# Selected configuration interaction with a rigorous bound on everything left out: 7 electrons in 5 orbitals of NC···H···F with H 1.29 Å from C and 1.16 Å from F

The reacting complex NC···H···F, with H 1.29 Å from C and 1.16 Å from F, in a straight line. It lies along z. Bond lengths in Å: C–N 1.14. We keep 7 electrons in 5 localized ROHF/def2-SVP orbitals of the doublet, and freeze the other 16. Filled in the mean field: 1 = σ(H–F), 2 = px(F), 3 = py(F). Half filled: 4 = πx(C–N). Empty: 5 = σ*(C–H–F). The exchange integrals (pq|pq) listed below are rounded up, to keep the repulsion positive.

H = Σ h_pq E_pq + ½ Σ (pq|rs) (E_pq E_rs − δ_qr E_ps), where E_pq = a†_p↑ a_q↑ + a†_p↓ a_q↓. It is defined by these rounded integrals, in units of 10 millihartree, with h_pq = h_qp and (pq|rs) = (qp|rs) = (rs|pq). Any others are zero.
h11 = −486, h22 = −451, h33 = −451, h44 = −176, h55 = −269, h15 = −78, h24 = 12
(11|11) = 92, (11|22) = 75, (11|33) = 75, (11|44) = 19, (11|55) = 64, (22|22) = 87, (22|33) = 78, (22|44) = 17, (22|55) = 49, (33|33) = 87, (33|44) = 17, (33|55) = 50, (44|44) = 58, (44|55) = 27, (55|55) = 67
(12|12) = 7, (13|13) = 7, (15|15) = 15, (23|23) = 5, (24|24) = 1, (25|25) = 2, (35|35) = 2
(11|15) = 15, (11|24) = −2, (22|15) = 18, (22|24) = −3, (33|15) = 18, (33|24) = −3, (44|15) = −3, (44|24) = 2, (55|15) = −3, (55|24) = −1
(12|25) = 3, (13|35) = 3, (15|24) = −1

Proved bounds are rounded outwards, and the gaps between them come from the printed numbers. Means, estimates and other approximate numbers below are rounded one at a time, so a list of them can miss its exact total in the last digit, and one that shows as zero may just be small.

Let E be the lowest energy of 7 electrons with total spin 1/2. Diagonalizing H among a few configurations gives an upper bound, and second-order perturbation theory estimates what the others add. The aim is to turn that estimate into a lower bound, without using any matrix element between two of the others. Write n1 = E_11, T12 = E_12 + E_21 and so on.

## A cheap bound that depends only on the occupations

Let δn = n − (2, 2, 2, 1, 0), and let X_pq be δn_p for p = q and T_pq for p < q. Let W = ½ Σ (pq|rs) X_pq X_rs, summed over p ≤ q and r ≤ s. Then H − W is a one-electron operator, which is h plus the mean field's Hartree potential, less its Hartree energy and the self-interaction ½ Σ (pr|rq) E_pq:
H − W = −1726.5 − 43.5 δn1 − 5 δn2 − 4.5 δn3 − 41.5 δn4 + 41 δn5 + 12 T15 − 1.5 T24
Completing the square on each T in W leaves a screened repulsion between the δn alone. Rounded, with its diagonal lowered until an exact Cholesky factorization shows that W − W′ is a sum of squares, it is
W′ = 37.5 δn1² + 30.5 δn2² + 30.5 δn3² + 26.5 δn4² + 32 δn5² + 55 δn1 δn2 + 55 δn1 δn3 + 24 δn1 δn4 + 66 δn1 δn5 + 53 δn2 δn3 + 24 δn2 δn4 + 50 δn2 δn5 + 24 δn3 δn4 + 51 δn3 δn5 + 29 δn4 δn5
Squaring a_p ± a_q and its adjoint shows that ±T_pq is at most n_p + n_q, at most 4 − n_p − n_q, and so at most 2. Bound each T in H − W by the first of these if the mean field puts fewer than two electrons in p and q, by the second if it puts more, and otherwise by 2. Then H ≥ M, where
M = −1752 − 43.5 δn1 − 3.5 δn2 − 4.5 δn3 − 40 δn4 + 41 δn5 + W′

From here on, write the occupations in a row, and measure energies from that of the mean-field determinant 22210, which is −1707. M is −45 there, so it is a poor bound by itself. But it is positive for most occupations, and only four of the 30 ways to occupy the orbitals with this spin have M ≤ 0:
22210: −45, 22120: −47.5, 21220: −48.5, 12220: −1.5

## Completing the square on the coupling

Let P project on some chosen occupations, with all their spin couplings, and Q on the rest. Take an energy L below the M of all the rest, and let D = Q (M − L) Q and C = Q H P. Then
H − L = (D + C)† D⁻¹ (D + C) + Q (H − M) Q + [P (H − L) P − C† D⁻¹ C].
The first two terms are nonnegative, so E ≥ L whenever the small matrix in brackets is. That matrix is second-order perturbation theory, with M in its denominators in place of the true energies. In each round below, the matrix in brackets was checked to be positive in exact arithmetic, and the upper bound, which is the lowest eigenvalue of PHP rounded up, was checked too. We stop if the two bounds differ by less than 1 millihartree plus 12% of the upper bound's size. Start with P as the occupations just listed.

## Round 1

P has four states. The upper bound is −0.04, and the highest L that works is −1.74. The lowest eigenvector x of the matrix in brackets has its main weights of about 1.00 on 22210.
For the main occupations outside P, the table shows the length v of the part of Hx that has them, the mean energy H̄ of that part, and how much it lowers the energy of x in perturbation theory and in the bound. The table has up to ten of them, those for which its last column is largest.

| occupations | v | H̄ | M | v²/(H̄ − L) | v²/(M − L) |
| --- | --- | --- | --- | --- | --- |
| 22012 | 2.00 | 194.0 | 92 | 0.02 | 0.04 |
| 21022 | 0.05 | 293.0 | 104.5 | 0.00 | 0.00 |
| 20212 | 2.00 | 199.0 | 94 | 0.02 | 0.04 |
| 12211 | 0.04 | 120.0 | 43 | 0.00 | 0.00 |
| 11221 | 0.70 | 173.9 | 49.5 | 0.00 | 0.01 |
| 02212 | 14.99 | 241.0 | 138 | 0.93 | 1.61 |
| 01222 | 0.39 | 328.0 | 154.5 | 0.00 | 0.00 |

Summed over everything outside P, with unrounded values, the energy of x is lowered by about 0.97 in perturbation theory and by 1.70 in the bound.
In the table, the difference is largest for 02212, so move that into P.

## Round 2

P has five states. The upper bound is −0.96, and the highest L that works is −1.09. The lowest eigenvector x of the matrix in brackets has its main weights of about 0.99 on 22210.

Summed over everything outside P, with unrounded values, the energy of x is lowered by about 0.05 in perturbation theory and by 0.12 in the bound.
The two bounds are now close, so stop here.

## Result

So −1708.09 ≤ E ≤ −1707.96 is proved for this Hamiltonian. The window is 0.13 wide (about 1.3 millihartree), against the 0.96 by which the upper bound lies below the mean-field determinant. Diagonalizing in floating point gives E ≈ −1708.02, which isn't part of the proof.

# The same method for 7 electrons in 5 orbitals of NC···H···F with H 1.46 Å from C and 1.05 Å from F

The reacting complex NC···H···F, with H 1.46 Å from C and 1.05 Å from F, in a straight line. It lies along z. Bond lengths in Å: C–N 1.14. We keep 7 electrons in 5 localized ROHF/def2-SVP orbitals of the doublet, and freeze the other 16. Filled in the mean field: 1 = σ(H–F), 2 = px(F), 3 = py(F). Half filled: 4 = πx(C–N). Empty: 5 = σ*(H–F). The exchange integrals (pq|pq) listed below are rounded up, to keep the repulsion positive.

H = Σ h_pq E_pq + ½ Σ (pq|rs) (E_pq E_rs − δ_qr E_ps), where E_pq = a†_p↑ a_q↑ + a†_p↓ a_q↓. It is defined by these rounded integrals, in units of 10 millihartree, with h_pq = h_qp and (pq|rs) = (qp|rs) = (rs|pq). Any others are zero.
h11 = −499, h22 = −457, h33 = −457, h44 = −172, h55 = −293, h15 = 80, h24 = 8
(11|11) = 94, (11|22) = 76, (11|33) = 76, (11|44) = 19, (11|55) = 69, (22|22) = 88, (22|33) = 79, (22|44) = 16, (22|55) = 54, (33|33) = 88, (33|44) = 16, (33|55) = 54, (44|44) = 58, (44|55) = 25, (55|55) = 67
(12|12) = 8, (13|13) = 8, (15|15) = 17, (23|23) = 5, (24|24) = 1, (25|25) = 3, (35|35) = 3
(11|15) = −15, (11|24) = −2, (22|15) = −18, (22|24) = −2, (33|15) = −19, (33|24) = −2, (44|15) = 3, (44|24) = 1, (55|15) = 1, (55|24) = −1
(12|25) = −3, (13|35) = −3, (15|24) = 1

Let E be the lowest energy of 7 electrons with total spin 1/2.

## A cheap bound that depends only on the occupations

Let δn = n − (2, 2, 2, 1, 0), and let X_pq be δn_p for p = q and T_pq for p < q. Let W = ½ Σ (pq|rs) X_pq X_rs, summed over p ≤ q and r ≤ s. Then H − W is a one-electron operator, which is h plus the mean field's Hartree potential, less its Hartree energy and the self-interaction ½ Σ (pr|rq) E_pq:
H − W = −1768.5 − 51.5 δn1 − 7.5 δn2 − 7 δn3 − 41.5 δn4 + 41 δn5 − 11 T15 − 2.5 T24
Completing the square on each T in W leaves a screened repulsion between the δn alone. Rounded, with its diagonal lowered until an exact Cholesky factorization shows that W − W′ is a sum of squares, it is
W′ = 39 δn1² + 33.5 δn2² + 32.5 δn3² + 28 δn4² + 32.5 δn5² + 59 δn1 δn2 + 58 δn1 δn3 + 23 δn1 δn4 + 69 δn1 δn5 + 58 δn2 δn3 + 20 δn2 δn4 + 54 δn2 δn5 + 20 δn3 δn4 + 54 δn3 δn5 + 26 δn4 δn5
Squaring a_p ± a_q and its adjoint shows that ±T_pq is at most n_p + n_q, at most 4 − n_p − n_q, and so at most 2. Bound each T in H − W by the first of these if the mean field puts fewer than two electrons in p and q, by the second if it puts more, and otherwise by 2. Then H ≥ M, where
M = −1793 − 51.5 δn1 − 5 δn2 − 7 δn3 − 39 δn4 + 41 δn5 + W′

From here on, write the occupations in a row, and measure energies from that of the mean-field determinant 22210, which is −1745. M is −48 there, so it is a poor bound by itself. But it is positive for most occupations, and only three of the 30 ways to occupy the orbitals with this spin have M ≤ 0:
22210: −48, 22120: −39.5, 21220: −40.5

## Completing the square on the coupling

In each round below, the matrix in brackets was checked to be positive in exact arithmetic, and the upper bound, which is the lowest eigenvalue of PHP rounded up, was checked too. Start with P as the occupations just listed.

## Round 1

P has three states. The upper bound is −0.03, and the highest L that works is −2.32. The lowest eigenvector x of the matrix in brackets has its main weights of about 0.99 on 22210.

| occupations | v | H̄ | M | v²/(H̄ − L) | v²/(M − L) |
| --- | --- | --- | --- | --- | --- |
| 22012 | 2.99 | 183.0 | 92 | 0.05 | 0.09 |
| 21022 | 0.29 | 277.0 | 119.5 | 0.00 | 0.00 |
| 20212 | 2.99 | 184.0 | 92 | 0.05 | 0.09 |
| 12211 | 0.14 | 126.0 | 47 | 0.00 | 0.00 |
| 11221 | 4.07 | 180.1 | 62.5 | 0.09 | 0.26 |
| 02212 | 16.92 | 241.0 | 147 | 1.18 | 1.92 |
| 01222 | 1.63 | 320.0 | 170.5 | 0.01 | 0.02 |

Summed over everything outside P, with unrounded values, the energy of x is lowered by about 1.37 in perturbation theory and by 2.38 in the bound.
In the table, the difference is largest for 11221 and 02212, so move those into P.

## Round 2

P has six states. The upper bound is −1.26, and the highest L that works is −1.44. The lowest eigenvector x of the matrix in brackets has its main weights of about 0.99 on 22210.

Summed over everything outside P, with unrounded values, the energy of x is lowered by about 0.08 in perturbation theory and by 0.17 in the bound.
The two bounds are now close, so stop here.

## Result

So −1746.44 ≤ E ≤ −1746.26 is proved for this Hamiltonian. The window is 0.18 wide (about 1.8 millihartree), against the 1.26 by which the upper bound lies below the mean-field determinant. Diagonalizing in floating point gives E ≈ −1746.34, which isn't part of the proof.

# The same method for 7 electrons in 5 orbitals of NC···H···F with H 1.76 Å from C and 0.97 Å from F

The reacting complex NC···H···F, with H 1.76 Å from C and 0.97 Å from F, in a straight line. It lies along z. Bond lengths in Å: C–N 1.14. We keep 7 electrons in 5 localized ROHF/def2-SVP orbitals of the doublet, and freeze the other 16. Filled in the mean field: 1 = σ(H–F), 2 = px(F), 3 = py(F). Half filled: 4 = πx(C–N). Empty: 5 = σ*(H–F). The exchange integrals (pq|pq) listed below are rounded up, to keep the repulsion positive.

H = Σ h_pq E_pq + ½ Σ (pq|rs) (E_pq E_rs − δ_qr E_ps), where E_pq = a†_p↑ a_q↑ + a†_p↓ a_q↓. It is defined by these rounded integrals, in units of 10 millihartree, with h_pq = h_qp and (pq|rs) = (qp|rs) = (rs|pq). Any others are zero.
h11 = −509, h22 = −462, h33 = −463, h44 = −163, h55 = −311, h15 = 82, h24 = 4
(11|11) = 96, (11|22) = 76, (11|33) = 76, (11|44) = 18, (11|55) = 72, (22|22) = 89, (22|33) = 80, (22|44) = 15, (22|55) = 57, (33|33) = 89, (33|44) = 15, (33|55) = 57, (44|44) = 58, (44|55) = 21, (55|55) = 67
(12|12) = 8, (13|13) = 8, (15|15) = 18, (23|23) = 5, (24|24) = 1, (25|25) = 3, (35|35) = 3
(11|15) = −14, (11|24) = −1, (22|15) = −19, (22|24) = −1, (33|15) = −19, (33|24) = −1, (44|15) = 2, (55|15) = −1
(12|25) = −3, (13|35) = −3

Let E be the lowest energy of 7 electrons with total spin 1/2.

## A cheap bound that depends only on the occupations

Let δn = n − (2, 2, 2, 1, 0), and let X_pq be δn_p for p = q and T_pq for p < q. Let W = ½ Σ (pq|rs) X_pq X_rs, summed over p ≤ q and r ≤ s. Then H − W is a one-electron operator, which is h plus the mean field's Hartree potential, less its Hartree energy and the self-interaction ½ Σ (pr|rq) E_pq:
H − W = −1800.5 − 60 δn1 − 10 δn2 − 10.5 δn3 − 38.5 δn4 + 36.5 δn5 − 9.5 T15 − 1.5 T24
Completing the square on each T in W leaves a screened repulsion between the δn alone. Rounded, with its diagonal lowered until an exact Cholesky factorization shows that W − W′ is a sum of squares, it is
W′ = 41.5 δn1² + 33.5 δn2² + 33.5 δn3² + 28.5 δn4² + 33 δn5² + 60 δn1 δn2 + 60 δn1 δn3 + 20 δn1 δn4 + 71 δn1 δn5 + 59 δn2 δn3 + 17 δn2 δn4 + 56 δn2 δn5 + 17 δn3 δn4 + 56 δn3 δn5 + 21 δn4 δn5
Squaring a_p ± a_q and its adjoint shows that ±T_pq is at most n_p + n_q, at most 4 − n_p − n_q, and so at most 2. Bound each T in H − W by the first of these if the mean field puts fewer than two electrons in p and q, by the second if it puts more, and otherwise by 2. Then H ≥ M, where
M = −1821 − 60 δn1 − 8.5 δn2 − 10.5 δn3 − 37 δn4 + 36.5 δn5 + W′

From here on, write the occupations in a row, and measure energies from that of the mean-field determinant 22210, which is −1776. M is −45 there, so it is a poor bound by itself. But it is positive for most occupations, and only three of the 30 ways to occupy the orbitals with this spin have M ≤ 0:
22210: −45, 22120: −26.5, 21220: −28.5

## Completing the square on the coupling

In each round below, the matrix in brackets was checked to be positive in exact arithmetic, and the upper bound, which is the lowest eigenvalue of PHP rounded up, was checked too. Start with P as the occupations just listed.

## Round 1

P has three states. The upper bound is −0.02, and the highest L that works is −2.21. The lowest eigenvector x of the matrix in brackets has its main weights of about 1.00 on 22210.

| occupations | v | H̄ | M | v²/(H̄ − L) | v²/(M − L) |
| --- | --- | --- | --- | --- | --- |
| 22012 | 3.00 | 170.0 | 91 | 0.05 | 0.10 |
| 21022 | 0.12 | 261.0 | 121.5 | 0.00 | 0.00 |
| 20212 | 3.00 | 169.0 | 87 | 0.05 | 0.10 |
| 11221 | 1.09 | 184.2 | 76.5 | 0.01 | 0.02 |
| 02212 | 17.99 | 241.0 | 162 | 1.33 | 1.97 |
| 01222 | 0.70 | 315.0 | 188.5 | 0.00 | 0.00 |

Summed over everything outside P, with unrounded values, the energy of x is lowered by about 1.44 in perturbation theory and by 2.18 in the bound.
In the table, the difference is largest for 02212, so move that into P.

## Round 2

P has four states. The upper bound is −1.36, and the highest L that works is −1.54. The lowest eigenvector x of the matrix in brackets has its main weights of about 0.99 on 22210.

Summed over everything outside P, with unrounded values, the energy of x is lowered by about 0.09 in perturbation theory and by 0.18 in the bound.
The two bounds are now close, so stop here.

## Result

So −1777.54 ≤ E ≤ −1777.36 is proved for this Hamiltonian. The window is 0.18 wide (about 1.8 millihartree), against the 1.36 by which the upper bound lies below the mean-field determinant. Diagonalizing in floating point gives E ≈ −1777.45, which isn't part of the proof.